A moment hierarchy for Fe₁₀ as a three-armed dendrimer

All 10 sites are Fe³⁺ (s = 5/2). H = Σ J Sᵢ·Sⱼ over 9 bonds (model values, cm⁻¹):
J = 40 on 1–2, 1–3, 1–4
J = 20 on 2–5, 2–6, 3–7, 3–8, 4–9, 4–10
It has 6.0×10⁷ states and 48 site symmetries. Enclose its ground-state energy E₀.

Bounds are rounded outwards (lower ones down, upper ones up). Gaps and percentages come from the printed bounds.

Luttinger–Tisza. As a matrix, J + diag(μ) ⪰ 0 for μ = 120 on {1}, 80 on {2,3,4} and 20 on {5…10}. Then H + ½Σ μSᵢ² is a sum of squares, and E₀ ≥ −½Σ μ s(s+1) = −½(120×8.75 + 3×80×8.75 + 6×20×8.75) ≥ −2100.0. With s² instead, unentangled states have ⟨H⟩ ≥ −1500.0.

Or split H into solvable pieces and their symmetry images, and add up the minima. S(A) sums the spins on the sites A:
  20 S₁·S(2,3,4) ≥ −20×(5/2)×(15/2 + 1) = −425
  20 S₂·S(1,5,6) ≥ −20×(5/2)×(15/2 + 1) = −425; likewise S₃·S(1,7,8) and S₄·S(1,9,10)
Pairs in several pieces get their full J: 2×20 = 40 on 1–2 (and pairs equivalent by symmetry). So E₀ ≥ −425 − 3×425 = −1700. Luttinger–Tisza's optimum would make 20 S₁·S(2,3,4) ≈ −525, below its minimum.

From above, couple spins of sizes a and b to c (a ⊗ b → c), step by step. In a coupled state Sᵢ acts as gᵢS(A) (projection theorem), with g = 1 at first. Joining A to B adds the energy K times the product S(A)·S(B), where K = Σ J gᵢgⱼ over the bonds between them:
  Align S(1,9,10) to 15/2: g = 1/3.
  Align S(5,6) to 5: g = 1/2.
  Align S(7,8) to 5: g = 1/2.
  S(1,9,10) with S₄, 15/2 ⊗ 5/2 → 5: product (30 − 63.75 − 8.75)/2 = −21.25, K = 40×(1/3) + 2×20×(1/3) = 80/3, energy −1700/3; g scales by (63.75 − 21.25)/30 = 17/12 and −5/12.
  S(1,4,9,10) with S(5,6), 5 ⊗ 5 → 10: product (110 − 30 − 30)/2 = 25, K = 0, energy 0; g scales by 1/2 and 1/2.
  S(1,4,5,6,9,10) with S₂, 10 ⊗ 5/2 → 15/2: product (63.75 − 110 − 8.75)/2 = −27.5, K = 40×(17/72) + 2×20×(1/4) = 175/9, energy −9625/18; g scales by (110 − 27.5)/63.75 = 22/17 and −5/17.
  S(1,2,4,5,6,9,10) with S(7,8), 15/2 ⊗ 5 → 25/2: product (168.75 − 63.75 − 30)/2 = 37.5, K = 0, energy 0; g scales by (63.75 + 37.5)/168.75 = 3/5 and 2/5.
  S(1,2,4…10) with S₃, 25/2 ⊗ 5/2 → 10: product (110 − 168.75 − 8.75)/2 = −33.75, K = 40×(11/60) + 2×20×(1/5) = 46/3, energy −517.5.
So E₀ ≤ −1700/3 − 9625/18 − 517.5 = −14570/9, with S = 10.

Matrix-product states of spin 10 keeping 10, 30 and 73 multiplets (0.9 s) certify E₀ ≤ −1660.96, −1661.02 and −1661.02. From below, minimize ⟨H⟩ over moments that obey ⟨O†O⟩ ≥ 0 for O in a growing span of operators, and two commutator conditions that any ground state meets. Quadratics are Sᵢ·Sⱼ, Sᵢ×Sⱼ and the symmetric traceless tensors SᵢᵃSⱼᵇ (also with i = j). Gaps are relative to the best trial energy, −1661.02:
  the identity and the 10 spins, which is Luttinger–Tisza with the best μ (7 moments, <0.1 s): E₀ ≥ −2100.0, gap 26%
  + quadratics on the 9 bonds (30 moments, <0.1 s): E₀ ≥ −1691.8, gap 1.9%
  + quadratics on 21 pairs within distance 2 (64 moments, <0.1 s): E₀ ≥ −1665.6, gap 0.28%
  + quadratics on all 45 pairs (86 moments, 0.1 s): E₀ ≥ −1663.2, gap 0.13%
  + ⟨[H, Sᵢ·Sⱼ×Sₖ]⟩ = 0 (86 moments, <0.1 s): E₀ ≥ −1663.0, gap 0.12%
  + ⟨[O†, [H, O]]⟩ ≥ 0 (86 moments, 0.3 s): E₀ ≥ −1662.9, gap 0.11%
  + Sᵢ(Sⱼ·Sₖ) and Sᵢ·Sⱼ×Sₖ on connected sites (168 moments, 0.3 s): E₀ ≥ −1661.15, gap 0.0078%
So −166.115 ≤ E₀/10 ≤ −166.102. Entanglement gains at least −1500 + 1661.02 = 161.02 cm⁻¹, and the enclosure's width, 0.13, is 0.081% of that.

The quadratics gain 436.8 in reaching −1663.2. That bound falls to −1695.8 (7% of the gain lost) without Sᵢ·Sⱼ, falls to −1959.8 (68% of the gain lost) without Sᵢ×Sⱼ and barely changes without the tensors.

Uncertified mean ⟨Sᵢ·Sⱼ⟩ in the last relaxation (trial state in brackets):
  distance 1: −6.83 (−6.83) on 3 pairs like 1–2, −7.01 (−7.01) on 6 pairs like 2–5
  distance 2: 5.91 (5.91) on 6 pairs like 1–5, 5.74 (5.74) on 3 pairs like 2–3, 6.25 (6.25) on 3 pairs like 5–6
  distance 3: −5.79 (−5.79) on 12 pairs like 2–7
  distance 4: 5.99 (5.99) on 12 pairs like 5–7
The pieces' gap of 2.3% arises as the trial state's unrounded correlations give 20 S₁·S(2,3,4) ≈ −410 against −425 and 20 S₂·S(1,5,6) ≈ −417.0 against −425.

With ⟨H⟩ at most the trial energy, quadratics and commutators certify that in any ground state ⟨Sᵢ·Sⱼ⟩, averaged over the 3 pairs like 1–2, is in [−6.87, −6.81], below the unentangled limit −6.25. Likewise 108.4 ≤ S(S+1) ≤ 110.6, so the total spin is 10. As no loop is frustrated, Lieb–Mattis agrees.